A one-dimensional cluster A₂B₂ with contact forces

The real line holds two bosons A of mass 2 and two bosons B of mass 9. H = Σpᵢ²/2mᵢ + Σgᵢⱼδ(xᵢ − xⱼ) over six pairs (ħ = 1), where g(AA) = 0, g(AB) = −4 and g(BB) = 1. Is A₂B₂ stable, and where is the bottom E of its spectrum?

Decimal bounds, including those on the margin of stability, are rounded outwards (lower ones down, upper ones up). Percentages come from the printed bounds.

A pair of reduced mass μ has the cusp exp(−κ|x|), with κ = −μg: κ(AA) = 0 × 1 = 0, κ(AB) = 4 × 18/11 = 72/11 and κ(BB) = −1 × 9/2 = −9/2. So AB is bound at −½ × 72/11 × 4 = −144/11.

Hall–Post: the internal kinetic energy is the sum of the pairs' relative ones with weights (mᵢ + mⱼ)/22, and each weight divides that pair's energy. Dropping the BB repulsion leaves E ≥ −4 × (144/11)/(1/2) = −1152/11 ≥ −104.7273.

Barta: E is at least the least Hψ/ψ of any positive ψ. The product ψ of the six cusps cancels every δ, and decays in each gap at the rate a = Σκ of the pairs spanning it. With vᵢ = −∂ᵢ ln ψ/mᵢ, the four orderings up to reflection have
ordering | a | v | Hψ/ψ = −Σ½mv² | probability
AABB | 144/11, 288/11, 189/22 | −72/11, −72/11, 43/22, 21/22 | −5184/121 − 5184/121 − 16641/968 − 3969/968 = −4707/44 | 0.1357
ABAB | 144/11, 189/22, 189/22 | −72/11, 1/2, 0, 21/22 | −5184/121 − 9/8 − 3969/968 = −2115/44 | 0.4135
ABBA | 144/11, 189/22, 144/11 | −72/11, 1/2, −1/2, 72/11 | −5184/121 − 9/8 − 9/8 − 5184/121 = −42561/484 | 0.1357
BAAB | 189/22, 189/22, 189/22 | −21/22, 0, 0, 21/22 | −3969/968 − 3969/968 = −3969/484 | 0.3151
The least value, in AABB, proves E ≥ −4707/44 ≥ −106.9773. The probabilities go as 1/Πa, halved for ABBA and BAAB with no separate mirror image, and averaging with their unrounded values gives E ≤ −48.9100.

The v need not be a gradient. Squaring ∂ᵢ + mᵢvᵢ proves E ≥ −max Σ½mv² whenever the separation speeds of two neighbours, before and after their exchange, add up to at least −2g: 0 for AA, 8 for AB and −2 for BB. The optimum rounds to this, with v reversed and negated in mirror images.
ordering | v | Σ½mv²
AABB | −5.08, −5.08, 1.63, 0.63 | 65.3549
ABAB | −6.23, −0.93, 0.36, 2.24 | 65.41375
ABBA | −5.62, 0.5, −0.5, 5.62 | 65.4188
BAAB | −2.7, 0, 0, 2.7 | 65.61
In AABB, for instance, AA has 2 × 0 = 0, AB has 6.71 + 1.29 = 8 with ABAB and BB has 2 × (−1) = −2. Hence E ≥ −65.61.

For an upper bound, let the rate in a gap depend freely on the two groups that it separates: a = 11.9 for A–AB₂, 14.9 for B–A₂B, 23.6 for A₂–B₂ and 14.7 for AB–AB.
ordering | probability | v | Σ½mv² | contacts Σga
AABB | 0.2352 | −5.95, −5.85, 29/30, 149/90 | 86.16 | −94.4 + 14.9 = −79.5
ABAB | 0.3776 | −5.95, −14/45, −0.1, 149/90 | 48.18 | −47.6 − 58.8 − 59.6 = −166
ABBA | 0.2364 | −5.95, −14/45, 14/45, 5.95 | 71.68 | −47.6 + 14.7 − 47.6 = −80.5
BAAB | 0.1508 | −149/90, 0.1, −0.1, 149/90 | 24.69 | −59.6 − 59.6 = −119.2
The unrounded entries give E ≤ −59.2588, and sums of 3, 8 and 24 such functions, with identical particles told apart and then symmetrized, give −60.3853, −60.9882 and −61.0778 (0.88 s).

Against E ≤ −61.0778, relative gaps are 71% for Hall–Post, 75% for Barta and 7.1% for the unrounded v, whose bound is −65.4121 (8 ms). Dropping the BB repulsion lowers that to −70.707. Uncertified, the optimum's multipliers (and the trial state) give probability 0.315 (0.376) to ABAB, 0.323 (0.263) to AABB and 0.282 (0.239) to ABBA, the trial state's three likeliest orderings, while ⟨δ⟩ is 5.24 (5.14) for AA, 8.41 (8.03) for AB and 3.73 (6.19) for BB.

The same bound on the fragments gives thresholds of at least −30.9388 for A + AB₂, at least −26.4019 for B + A₂B, −288/11 for AB + AB and 0 for A₂ + B₂. So A₂B₂ is stable, by at least 30.1390, or about 49% of |E|.